Rydberg blockade on an 11-site patch of the maple-leaf lattice, at detuning Δ = −1

11 atoms sit on a triangular grid of spacing 1 (dots are empty):
   1   2   3   .
 4   5   6   7
   .   .   8   9
 .   .  10  11
A radius of 1.3 blockades 19 pairs: 1–2, 1–4, 1–5, 2–3, 2–5, 2–6, 3–6, 3–7, 4–5, 5–6, 6–7, 6–8, 7–8, 7–9, 8–9, 8–10, 8–11, 9–11, 10–11. No such pair may be doubly excited. In units of half the Rabi frequency, H = −Σ σˣᵢ − Δk on the allowed configurations, where k counts excited atoms and Δ = −1. Bound the lowest energy E₀.

Bounds, including those on Hψ/ψ, ⟨k⟩ and the cliques' levels, are rounded outwards (lower ones down, upper ones up). Widths come from the printed bounds.

Keeping the blockade only inside the cliques {1,4,5}, {2,3,6}, {7,8,9}, {10,11} enlarges the space, which can only lower the energy. Each clique is then a superatom whose drive grows as √size, with lowest level −(−1 + √(1 + 4×3))/2 > −1.303 and −(−1 + √(1 + 4×2))/2 = −1, so E₀ ≥ −3×1.303 − 1 = −4.909.

Off-diagonal elements are ≤ 0, so E₀ ≥ min Hψ/ψ for any ψ > 0 (Barta). The N(k) configurations with k excitations leave at most F(k) atoms free to be excited. Take ψ = 0.46ᵏ. Then Hψ/ψ (last column) is lowest for an excited set that leaves the most free:
k | N | such a set | its free atoms | F | −k/0.46 + k − 0.46F ≥
0 | 1 | {} | {1…11} | 11 | −5.06
1 | 11 | {4} | {2,3,6…11} | 8 | −4.86
2 | 36 | {9,10} | {1…6} | 6 | −5.11
3 | 37 | {3,9,10} | {1,4,5} | 3 | −4.91
4 | 8 | {1,3,9,10} | {} | 0 | −4.7
So this ψ gives E₀ ≥ −5.11. From above, ψ = 0.4ᵏ weights the rows by N×0.16ᵏ ≈ 1, 1.76, 0.922, 0.152, 0.00524. The unrounded weights give ⟨k⟩ ≥ 1.0626, so E₀ ≤ −(−1 + 2/0.4)⟨k⟩ ≤ −4.25.

Now let ψ be any function of k. Barta gives E₀ ≥ −4.98 if every ratio r(k) = ψ(k+1)/ψ(k) has F(k)r(k) ≤ 4.98 + k − k/r(k−1). Rounding each down:
  r(0) = 4.98/11 → 0.452
  r(1) = (4.98 + 1 − 1/0.452)/8 → 0.47
  r(2) = (4.98 + 2 − 2/0.47)/6 → 0.454
  r(3) = (4.98 + 3 − 3/0.454)/3 → 0.457
and finally 4.98 + 4 − 4/0.457 ≈ 0.23 ≥ 0. This is a tridiagonal eigenproblem with squared off-diagonals (k+1)F(k) = 11, 16, 18, 12. Rayleigh's upper bound replaces F(k) by its mean (k+1)N(k+1)/N(k), giving 11, 2²×36/11 ≈ 13.1, 3²×37/36 ≈ 9.25, 4²×8/37 ≈ 3.46.

Or each excited atom brings its own factor:
atoms | neighbours | factor | true occupation ≈
4 | 4: {1,5} | 0.45 | 0.15
10 | 10: {8,11} | 0.49 | 0.17
1 | 1: {2,4,5} | 0.42 | 0.10
3 | 3: {2,6,7} | 0.42 | 0.12
9 | 9: {7,8,11} | 0.49 | 0.13
11 | 11: {8,9,10} | 0.45 | 0.09
2 | 2: {1,3,5,6} | 0.45 | 0.08
5 | 5: {1,2,4,6} | 0.42 | 0.07
7 | 7: {3,6,8,9} | 0.45 | 0.08
6 | 6: {2,3,5,7,8} | 0.42 | 0.07
8 | 8: {6,7,9,10,11} | 0.33 | 0.05
Of the 93 configurations, none is worse than the first of these three:
  {2,4,7,11} excited, none free: 4 − 4/0.45 ≥ −4.889
  {3,5,9,10} excited, none free: 4 − 2/0.42 − 2/0.49 ≥ −4.844
  {1,6,9,10} excited, none free: 4 − 2/0.42 − 2/0.49 ≥ −4.844
So E₀ ≥ −4.889, against −5.11 with one factor.

Barta's and Rayleigh's bounds, each optimized separately, with parameters counted after symmetry and widths relative to the 4.2985 that driving provably gains:
  ψ(k), from the two tridiagonal eigenvalues (4 parameters): [−4.9710, −4.2553], 17%
  a factor per excited atom (11 parameters, 0.1 s): [−4.8115, −4.2917], 12%
  × a function of k (14 parameters, 0.1 s): [−4.5095, −4.2937], 5.0%
  × a factor per free atom (23 parameters, 0.1 s): [−4.3168, −4.2984], 0.43%
  × pair factors at distance 2 in the blockade graph (33 parameters, 0.2 s): [−4.3082, −4.2984], 0.23%
  eigenvector (all 93 configurations): [−4.2986, −4.2985]

Eigenvectors also give E₀ ≥ −4.032 at Δ = −1.25 and −4.5922 at −0.75. By concavity in Δ, the ground state's ⟨k⟩ lies between 4(4.2985 − 4.032) = 1.066 and 4(4.5922 − 4.2985) = 1.1748.